Boundary terms in a cluster bound for the Kondo lattice model on the diamond chain at n = 2/9

Spin-½ electrons move on an infinite one-dimensional lattice with sites A, B and C in each cell. Each site i also has a localized spin ½, labelled i′. Each cell's bonds, with the far end's cell offset in brackets, are A–B, A–C, B–A(1), C–A(1). Coordination numbers are 4 for A, and 2 for B and C.

  H = −Σ_bonds t T_ij + Σ_sites J_K S_i·S_i′,

with T_ij = Σ_σ (c†_iσ c_jσ + h.c.), n_i = n_i↑ + n_i↓ and S_i the spin at i. Here t = 1 and J_K = 4. There are n = 2/9 electrons per site, or 2/3 per cell, and e is the ground-state energy per site.

Take the cluster A0 B0 A1 B1, with sites numbered 1 to 4 in that order. Sites are named by position, so B1 is site B of cell 1. Which equalities between the means of equivalent operators raise its lower bound on e most, starting from equal weights?

Bounds are rounded outwards (lower ones down, upper ones up). Gaps and percentages come from the printed numbers.

Averaging a ground state over the lattice's symmetries keeps its energy and gives equivalent terms equal means. The equivalent sites are B ~ C. So if a cluster operator h has the same total coefficient, for each type of term, as one cell of H − μ Σ n_i, then 3e − (2/3)μ = ⟨h⟩, which is at least the lowest level λ of h over all sectors of particle number and Sᶻ. Each bound has its own best μ, and a cluster's means refer to a mixture of the lowest states of h with the right density. The cluster has the bonds 12 23 34. Equal weights give
  h = −(4/3)(T_12 + T_23 + T_34) + 2(S_1·S_1′ + S_3·S_3′) + 4(S_2·S_2′ + S_4·S_4′) − μ[0.5(n_1 + n_3) + (n_2 + n_4)],
and e ≥ −1.1752 at μ ≈ −5.29. The largest sector has 346 states. Some of the means that should agree are (uncertified)
  S_1·S_1′ −0.099, S_3·S_3′ −0.333;
  S_2·S_2′ −0.167, S_4·S_4′ −0.050;
  T_12 0.366, T_23 0.614, T_34 0.366;
  n_1 0.167, n_3 0.499;
  n_2 0.250, n_4 0.084.

Upper bounds come from trial states. Uncorrelated sites, filled at random so as to minimize just the on-site terms, have energy −2/3. A Fermi sea among frozen local spins (a net spin of 0.39 per site) gives e ≤ −0.7420. Matrix-product states of bond dimension 16, 40 and 100 give e ≤ −1.0320, −1.0331 and −1.0332, the last with Sᶻ = 7/6 per cell. A gap is the distance from a lower bound to −1.0332, relative to the energy −2/3 + 1.0332 ≈ 0.3665 gained over the uncorrelated sites.

If operators F and G are equivalent in the lattice, a multiple of F − G may be added to h, and the best one forces ⟨F⟩ = ⟨G⟩. We write S_ij = ½ c†_i σ c_j + h.c. (σ being the Pauli matrices). For the five types of operator whose means disagree most, among simple ones on up to three orbitals, imposing just the most violated relation gives
  n_3 − n_1, with mean 0.332: e ≥ −1.1617;
  T_23 − T_34, with mean 0.248: e ≥ −1.1629;
  S_1·S_1′ − S_3·S_3′, with mean 0.234: e ≥ −1.1632;
  S_4′·S_34 − S_2′·S_23, with mean 0.173: e ≥ −1.1661;
  S_1′·S_12 − S_3′·S_23, with mean 0.173: e ≥ −1.1662.
Each step below makes such trials and keeps the best, reoptimizing all coefficients. An arrow is a translation, and ~ another symmetry.
step | F | G | their sites | ⟨F⟩, ⟨G⟩ before | both after | lower bound | its rise as a share of the starting gap
1 | n_3 | n_1 | A1 → A0 | 0.499, 0.167 | 0.326 | −1.1617 | 10%
2 | n_2 | n_4 | B0 → B1 | 0.281, 0.059 | 0.167 | −1.1333 | 20%
3 | S_3·S_3′ | S_1·S_1′ | A1 → A0 | −0.209, −0.231 | −0.220 | −1.1315 | 1.3%
4 | S_2′·S_3 | S_1·S_2′ | B0 A1 ~ A0 B0 | −0.070, −0.092 | −0.078 | −1.1297 | 1.3%
5 | S_1′·S_13 | S_3′·S_13 | A0 A1 ~ A1 A0 | −0.256, −0.296 | −0.268 | −1.1280 | 1.2%
6 | S_2·S_2′ | S_4·S_4′ | B0 → B1 | −0.104, −0.113 | −0.109 | −1.1269 | 0.8%
7 | S_1′·S_12 | S_3′·S_34 | A0 B0 → A1 B1 | −0.210, −0.230 | −0.215 | −1.1245 | 1.7%
8 | S_4′·S_34 | S_2′·S_23 | B1 A1 ~ B0 A1 | −0.196, −0.218 | −0.207 | −1.1223 | 1.5%
9 | T_34 | T_23 | A1 B1 ~ B0 A1 | 0.411, 0.396 | 0.405 | −1.1210 | 0.9%
10 | S_4′·S_23 | S_2′·S_34 | B1 B0 A1 ~ B0 A1 B1 | −0.104, −0.123 | −0.105 | −1.1204 | 0.4%

Steps 4, 5, 7, 8 and 10 bring in operators that h did not contain. Rounded to three decimals, the final certificate, at μ = −5.041, adds to h
  1.872(n_3 − n_1) + 4.382(n_2 − n_4) + 2.226(S_3·S_3′ − S_1·S_1′) + 0.779(S_2′·S_3 − S_1·S_2′) + 0.132(S_1′·S_13 − S_3′·S_13) + 4.519(S_2·S_2′ − S_4·S_4′) + 0.529(S_1′·S_12 − S_3′·S_34) + 0.68(S_4′·S_34 − S_2′·S_23) + 0.539(T_34 − T_23) + 0.172(S_4′·S_23 − S_2′·S_34).
With 0, 1, 2, … electrons the lowest levels are about 0.000, −0.0002, 0.30, 0.73, 1.28, 2.48, 6.15, 13.80, 30.25. The proved minimum gives e ≥ [−0.0003 − 5.041 × 2/3]/3 ≥ −1.1204.

Optimizing the weights of H's terms imposes 6 relations and gives −1.1297. Whole families (on any orbitals, primed or not), with d_i = n_i↑ n_i↓, P_ij = c†_i↑ c†_i↓ c_j↓ c_j↑ + h.c., X_ij = Σ_σ (c†_iσ c_jσ + h.c.) n_i,−σ, Y_ij = Σ_σ (c†_iσ c_jσ + h.c.)(n_i,−σ − n_j,−σ)² and R_kij = c†_k↑ c†_k↓ (c_i↓ c_j↑ + c_j↓ c_i↑) + h.c., add to that:
family | more relations | lower bound | share of that gap closed
+ S_i·S_j | 10 | −1.1204 | 10%
+ S_k·S_ij | 10 | −1.1204 | 10%
+ n_k S_i·S_j | 28 | −1.1226 | 7.4%
+ the families on up to two orbitals together | 32 | −1.1204 | 10%
+ the families on up to three orbitals together | 104 | −1.1204 | 10%
The single families' largest mismatches at the optimized weights are S_3·S_4′ −0.068 against S_1·S_2′ −0.094; S_1′·S_12 −0.201 against S_3′·S_34 −0.226; n_1 S_1′·S_2′ 0.067 against n_3 S_3′·S_4′ 0.058.
The families d_i, n_i n_j, P_ij, X_ij, Y_ij, n_i d_j, d_i d_j, n_k T_ij, R_kij, d_k T_ij and d_k S_i·S_j, with 56 relations in all, gain next to nothing alone and have no row. The last row took <0.1 s from a warm start, and the ten chosen relations reach 100% of its gain over their starting point.

The gap 0.0872 of the best bound splits among the terms of H by the difference of their uncertified means:
term | coefficient per site | mean in the bound | in the best trial state | part of the gap
S_i·S_i′ on A | 4/3 | −0.2187 | −0.2436 | −0.033
S_i·S_i′ on B and C | 8/3 | −0.1093 | −0.1020 | 0.019
T_ij | −4/3 | 0.4029 | 0.3274 | 0.101

Result: −1.1204 ≤ e ≤ −1.0332, a gap of 24%. The lower bound comes from step 10, as worked above. The best mean-field energy found, −0.7420, is too high by 0.2912 to 0.3784.